A sum of squares for eight Majorana fermions with eight couplings

The γᵢ are Hermitian, with γᵢγⱼ + γⱼγᵢ = 2δᵢⱼ, and act on 16 states, of both fermion parities. A string is a Hermitian product such as iγ₁γ₂, and squares to 1. Enclose the lowest eigenvalue E₀ of
  (a) H = −iγ₃γ₅ + iγ₆γ₇ + iγ₆γ₈ − γ₁γ₂γ₃γ₆ − γ₁γ₄γ₇γ₈ − γ₂γ₃γ₄γ₇ + γ₃γ₅γ₇γ₈ + γ₄γ₅γ₆γ₈
  (b) H = −2iγ₃γ₅ + 2iγ₆γ₇ + 2iγ₆γ₈ − 2γ₁γ₂γ₃γ₆ − 2γ₁γ₄γ₇γ₈ + γ₂γ₃γ₄γ₇ − 2γ₃γ₅γ₇γ₈ + 2γ₄γ₅γ₆γ₈

Bounds are rounded outwards (lower ones down, upper ones up). Unless stated otherwise, percentages come from the rounded numbers as printed.

(a) Giving each term its own lowest eigenvalue, E₀ ≥ −8. The aim is to write the energy as a constant plus squares A†A, whose means cannot be negative. Take
  A₁ = 4γ₁γ₂γ₃γ₆ − 2iγ₁γ₂γ₅γ₆ + iγ₁γ₂γ₃γ₇ + γ₁γ₃γ₄γ₅ − 2γ₁γ₄γ₆γ₇ + 2γ₁γ₂γ₃γ₄γ₅γ₈
    A₁†A₁ = 30 − 16iγ₃γ₅ + 8iγ₆γ₇ + 8γ₂γ₄γ₅γ₆ − 16γ₂γ₃γ₄γ₇ + 16γ₄γ₅γ₆γ₈
  A₂ = 2 − 5γ₁γ₂γ₃γ₆ − iγ₁γ₂γ₃γ₇ − 2iγ₁γ₂γ₃γ₈ + γ₁γ₃γ₄γ₅ + 2γ₂γ₃γ₄γ₆γ₇γ₈ − 2γ₁γ₂γ₅γ₆γ₇γ₈
    A₂†A₂ = 43 − 20γ₁γ₂γ₃γ₆ − 4γ₁γ₃γ₄γ₅ + 10iγ₆γ₇ + 20iγ₆γ₈ − 10γ₂γ₄γ₅γ₆ − 20γ₁γ₄γ₇γ₈ + 20γ₃γ₅γ₇γ₈
Let W = 5A₁†A₁ + 4A₂†A₂, and compare it with the energy term by term:
operator | coefficient in W | in 80H
iγ₃γ₅ | 5·(−16) = −80 | −80
iγ₆γ₇ | 5·8 + 4·10 = 80 | 80
iγ₆γ₈ | 4·20 = 80 | 80
γ₁γ₂γ₃γ₆ | 4·(−20) = −80 | −80
γ₁γ₄γ₇γ₈ | 4·(−20) = −80 | −80
γ₂γ₃γ₄γ₇ | 5·(−16) = −80 | −80
γ₃γ₅γ₇γ₈ | 4·20 = 80 | 80
γ₄γ₅γ₆γ₈ | 5·16 = 80 | 80
γ₂γ₄γ₅γ₆ | 5·8 + 4·(−10) = 0 | 0
γ₁γ₃γ₄γ₅ | 4·(−4) = −16 | 0
1 | 5·30 + 4·43 = 322 | 0
So 80H = W − 322 + 16γ₁γ₃γ₄γ₅. As ⟨W⟩ ≥ 0 and no string's mean exceeds 1 in size, E₀ ≥ (−322 − 16)/80 = −4.225.

For an upper bound, start from the uniform mixture with γ₂γ₃γ₄γ₇ = γ₁γ₄γ₇γ₈ = 1, γ₃γ₅γ₇γ₈ = −1. With c = cos θ and s = sin θ, U = exp(iθG/2) has U†PU = cP + i·sPG if P anticommutes with G. Apply U in turn for
  G = γ₂γ₄γ₅γ₇, c₁ = 21/29, s₁ = 20/29
  G = iγ₂γ₃γ₅γ₆γ₇γ₈, c₂ = 21/29, s₂ = 20/29
  G = γ₁γ₄γ₆γ₇, c₃ = 15/17, s₃ = 8/17
  G = γ₂γ₃γ₄γ₆, c₄ = 12/13, s₄ = −5/13
Only products of the fixed strings have nonzero means in the starting state, so ⟨iγ₃γ₅⟩ = s₁c₄ = 240/377, ⟨iγ₆γ₇⟩ = c₁c₂s₄ = −2205/10933, ⟨iγ₆γ₈⟩ = −s₃c₄ = −96/221, ⟨γ₁γ₂γ₃γ₆⟩ = −s₁s₄ = 100/377, ⟨γ₁γ₄γ₇γ₈⟩ = c₃c₄ = 180/221, ⟨γ₂γ₃γ₄γ₇⟩ = c₁c₂c₄ = 5292/10933, ⟨γ₃γ₅γ₇γ₈⟩ = −c₃c₄ = −180/221, ⟨γ₄γ₅γ₆γ₈⟩ = −c₁s₂ = −420/841. This gives ⟨H⟩ = −240/377 − 2205/10933 − 96/221 − 100/377 − 180/221 − 5292/10933 − 180/221 − 420/841 ≤ −4.1503.

Hence −4.225 ≤ E₀ ≤ −4.1503, a gap of 1.8% of the trial energy's depth below the spectrum's mean (at 0). Numerically (uncertified) E₀ ≈ −4.2126, so the upper bound has 83% of the slack. Of the unrounded lower bound's slack in the ground state, in shares rounded to add up, the squares in turn hold 49%, 51%, and the leftover terms 0%.

(b) Term by term, E₀ ≥ −15. Take
  A₁ = 2 − 10γ₁γ₂γ₃γ₆ − 4iγ₁γ₂γ₃γ₇ + iγ₂γ₄γ₅γ₇ − 4iγ₁γ₂γ₃γ₈ + 4γ₂γ₃γ₄γ₆γ₇γ₈ + 4γ₁γ₂γ₅γ₆γ₇γ₈
    A₁†A₁ = 169 − 40γ₁γ₂γ₃γ₆ + 80iγ₆γ₇ − 20iγ₁γ₃γ₄γ₅γ₆γ₇ + 80iγ₆γ₈ − 80γ₁γ₄γ₇γ₈ − 80γ₃γ₅γ₇γ₈ + 24γ₁γ₃γ₄γ₅
  A₂ = 8 − 10iγ₃γ₅ − 5γ₁γ₂γ₃γ₆ − 4iγ₂γ₄γ₅γ₇ + 6iγ₃γ₄γ₆γ₈ − 4γ₁γ₂γ₃γ₄γ₅γ₈
    A₂†A₂ = 257 − 160iγ₃γ₅ − 80γ₁γ₂γ₃γ₆ + 80γ₂γ₃γ₄γ₇ + 160γ₄γ₅γ₆γ₈ + 40iγ₁γ₃γ₄γ₅γ₆γ₇
Let W = 2A₁†A₁ + A₂†A₂:
operator | in W | in 80H
iγ₃γ₅ | −160 | −160
iγ₆γ₇ | 2·80 = 160 | 160
iγ₆γ₈ | 2·80 = 160 | 160
γ₁γ₂γ₃γ₆ | 2·(−40) − 80 = −160 | −160
γ₁γ₄γ₇γ₈ | 2·(−80) = −160 | −160
γ₂γ₃γ₄γ₇ | 80 | 80
γ₃γ₅γ₇γ₈ | 2·(−80) = −160 | −160
γ₄γ₅γ₆γ₈ | 160 | 160
iγ₁γ₃γ₄γ₅γ₆γ₇ | 2·(−20) + 40 = 0 | 0
γ₁γ₃γ₄γ₅ | 2·24 = 48 | 0
1 | 2·169 + 257 = 595 | 0
So 80H = W − 595 − 48γ₁γ₃γ₄γ₅. Thus E₀ ≥ (−595 − 48)/80 = −8.0375.

For an upper bound, start from the uniform mixture with γ₄γ₅γ₆γ₈ = −1, γ₁γ₄γ₇γ₈ = γ₃γ₅γ₇γ₈ = 1. Apply U in turn for
  G = γ₃γ₄γ₆γ₈, c₁ = 21/29, s₁ = 20/29
  G = γ₃γ₅γ₆γ₇, c₂ = 15/17, s₂ = 8/17
  G = γ₃γ₅γ₆γ₈, c₃ = 12/13, s₃ = −5/13
  G = iγ₂γ₃γ₄γ₆γ₇γ₈, c₄ = 24/25, s₄ = −7/25
Then ⟨iγ₃γ₅⟩ = s₁c₄ = 96/145, ⟨iγ₆γ₇⟩ = c₂s₃ = −75/221, ⟨iγ₆γ₈⟩ = −s₂ = −8/17, ⟨γ₁γ₂γ₃γ₆⟩ = −c₂c₃s₄ = 252/1105, ⟨γ₁γ₄γ₇γ₈⟩ = ⟨γ₃γ₅γ₇γ₈⟩ = c₂c₃c₄ = 864/1105, ⟨γ₂γ₃γ₄γ₇⟩ = 0, ⟨γ₄γ₅γ₆γ₈⟩ = −c₁c₃c₄ = −6048/9425. This gives ⟨H⟩ = −2·(96/145) + 2·(−75/221) + 2·(−8/17) − 2·(252/1105) − 2·(864/1105) − 2·(864/1105) + 2·(−6048/9425) ≤ −7.8111.

Hence −8.0375 ≤ E₀ ≤ −7.8111, a gap of 2.9% of the trial energy's depth below the spectrum's mean (at 0). Numerically E₀ ≈ −8.0081, so the upper bound has 87% of the slack. The squares hold 32%, 68%, and the leftover terms 0%.